Ground-state bootstrap of coupled anharmonic modes

On the whole of ℝ², with ħ = 1, H = 0.125p_x² + 0.5p_y² + V and
  V = 2x² + 0.5x⁴ + 0.1y⁴ + x + 0.25x³y + 0.5xy².
Bound the ground energy E₀ on both sides.

Bounds, including derived ones, are rounded outwards (lower ones down, upper ones up). Widths, growth factors and percentages come from the printed numbers, and keep two significant digits.

The partial derivatives of V are
  V_x = 2x³ + 0.75x²y + 0.5y² + 4x + 1
  V_y = 0.25x³ + 0.4y³ + xy
Stationarity, ⟨[H, O]⟩ = 0, gives
  O = xp_x: ⟨p_x²⟩ = 8⟨x⁴⟩ + 3⟨x³y⟩ + 2⟨xy²⟩ + 16⟨x²⟩ + 4⟨x⟩
  O = yp_y: ⟨p_y²⟩ = 0.25⟨x³y⟩ + 0.4⟨y⁴⟩ + ⟨xy²⟩
  O = p_x: 2⟨x³⟩ + 0.75⟨x²y⟩ + 0.5⟨y²⟩ + 4⟨x⟩ + 1 = 0
  O = p_y: 0.25⟨x³⟩ + 0.4⟨y³⟩ + ⟨xy⟩ = 0
So E₀ = ⟨ε⟩, with ε = 1.5x⁴ + 0.75x³y + 0.3y⁴ + 1.25xy² + 4x² + 1.5x.

Every state has ⟨O†O⟩ ≥ 0, and the ground state also has ⟨O†[H, O]⟩ ≥ 0, as O cannot lower its energy. For O = ∂_x + W, with a polynomial W, these are ⟨P⟩ ≥ 0 and ⟨N⟩ ≥ 0, where
  P = 4xV_x + W² − W_x, N = ½V_xx − 2WV_x + 0.125W_x² + 0.5W_y², and likewise in the other variables, with their own ⟨p²⟩ from above as the first term of P.

From below:
  O = ∂_x + 0.9 + 4x − 0.6x² − 0.1xy + 0.5y²: P₁ = 8.36x⁴ + 3.12x³y − 0.59x²y² − 0.1xy³ + 0.25y⁴ − 4.8x³ − 0.8x²y + 6xy² + 30.92x² − 0.18xy + 0.9y² + 12.4x + 0.1y − 3.19
  O = ∂_y + 0.4y − 0.2x² − 0.1xy: P₂ = 0.04x⁴ + 0.29x³y + 0.01x²y² + 0.4y⁴ − 0.16x²y + 0.92xy² + 0.16y² + 0.1x − 0.4
  ε − 0.125P₁ − 0.5P₂ = 0.435x⁴ + 0.215x³y + 0.06875x²y² + 0.0125xy³ + 0.06875y⁴ + 0.6x³ + 0.18x²y + 0.04xy² + 0.135x² + 0.0225xy − 0.1925y² − 0.1x − 0.0125y + 0.59875
This equals 0.443 + vᵀGv, where the positive pivots of G's Gaussian elimination show that it is a sum of squares:
  v = (y², xy, x², y, x, 1), G = [0.06875, 0.00625, 0.01, 0, 0.013, −0.099; 0.00625, 0.04875, 0.1075, 0.007, 0.055, −0.016; 0.01, 0.1075, 0.435, 0.035, 0.3, −0.054; 0, 0.007, 0.035, 0.0055, 0.02725, −0.00625; 0.013, 0.055, 0.3, 0.02725, 0.243, −0.05; −0.099, −0.016, −0.054, −0.00625, −0.05, 0.15575], pivots ≈ 0.069, 0.048, 0.20, 0.0026, 0.017, 0.0060
Hence E₀ ≥ 0.443.

From above:
  O = ∂_x + 4.9x: N₃ = −19.6x⁴ − 7.35x³y − 4.9xy² − 36.2x² + 0.75xy − 9.8x + 5.00125
  O = ∂_y + 1.4y: N₄ = −0.7x³y − 1.12y⁴ − 2.8xy² + 0.6y² + 0.5x + 0.98
  −ε − 0.11N₃ − 0.31N₄ + 0.1V_x − 0.04V_y = 0.656x⁴ + 0.2755x³y + 0.0472y⁴ + 0.19x³ + 0.075x²y + 0.157xy² − 0.016y³ − 0.018x² − 0.1225xy − 0.136y² − 0.177x − 0.7539375
This equals −0.92 + vᵀGv:
  v = (y², xy, x², y, x, 1), G = [0.0472, 0, −0.032, −0.008, 0.055, −0.074; 0, 0.064, 0.13775, 0.0235, −0.001, −0.043; −0.032, 0.13775, 0.656, 0.0385, 0.095, −0.08; −0.008, 0.0235, 0.0385, 0.012, −0.01825, 0; 0.055, −0.001, 0.095, −0.01825, 0.142, −0.0885; −0.074, −0.043, −0.08, 0, −0.0885, 0.1660625], pivots ≈ 0.047, 0.064, 0.34, 0.0011, 0.022, 0.0067
Hence E₀ ≤ 0.92.

Give weight 1 to x and y and weight 2 to each momentum. Both conditions, for all O up to a total weight, and stationarity, for products of two such O, form a semidefinite program in the moments. Its least and greatest ⟨H⟩ bound E₀, and its duals are checked exactly. The width between the bounds is relative to the zero-point energy, E₀ − min V ≈ 0.815.

constraints | free moments | lower | upper | width | seconds
⟨V⟩ with position moments only | 14 | −0.1847 | none | — | 0.01
weight 2, without ⟨O†[H, O]⟩ ≥ 0 | 11 | 0.482 | none | — | 0.02
weight 2 (8 operators) | 17 | 0.482 | 0.849 | 0.45 | 0.04
weight 3 (16 operators) | 35 | 0.6278 | 0.652 | 0.030 | 0.1
weight 4 (30 operators) | 52 | 0.6299282 | 0.63016 | 2.8×10⁻⁴ | 0.5
weight 5 (50 operators) | 85 | 0.629937978 | 0.62993842 | 5.4×10⁻⁷ | 3
weight 6 (80 operators) | 115 | 0.629938017 | 0.629938019 | 2.5×10⁻⁹ | 14

Trial states give E₀ ≤ 0.642 (Hartree product) and E₀ ≤ 0.629938018 (44 oscillator states a variable). The bootstrap's upper bound passes the first at weight 4.

With constraints left out at weight 4, each bound's distance from the opposite end of the best interval, [0.629938017, 0.629938018], grows by the factor in brackets:

restriction | lower | upper
momenta appear in no product | 0.6248 (×520) | 0.809 (×810)
no O above weight 2 mixes variables | 0.62941 (×54) | 0.6380 (×36)
⟨O†O⟩ only without momenta | 0.536 (×9600) | 0.645 (×68)
⟨O†[H, O]⟩ ≥ 0 only to weight 3, stationarity kept | 0.6280 (×200) | 0.651 (×95)
no O of weight 4 acts on y | 0.6280 (×200) | 0.645 (×68)

The same constraints bound other means. The further columns are uncertified.

mean of | certified at weight 4 | a loose optimum at weight 2, without ⟨O†[H, O]⟩ ≥ 0 | Hartree product state
x | [−0.29302, −0.29286] | −0.34 | −0.29
y | [0.0990, 0.1007] | 0.061 | 0.065
x² | [0.20084, 0.20093] | 0.23 | 0.19
y² | [0.7812, 0.7827] | 1.26 | 0.74
xy | [−0.05336, −0.05296] | −0.054 | −0.019
x⁴ | [0.10363, 0.10370] | 0.11 | 0.095
p_x² | [2.22744, 2.22760] | 2.18 | 2.26

The covariance of x and y is in [−0.02437, −0.02345], so they are anticorrelated. The variance of x is at least 0.114, so the dipole sum rule makes its polarizability at least 16 × 0.114² ≥ 0.207. A Gaussian with variances 0.11 and 0.68, centred at (−0.28, 0.05), gives E₀ ≤ 0.6546, above the best upper bound by 3.0% of the zero-point energy.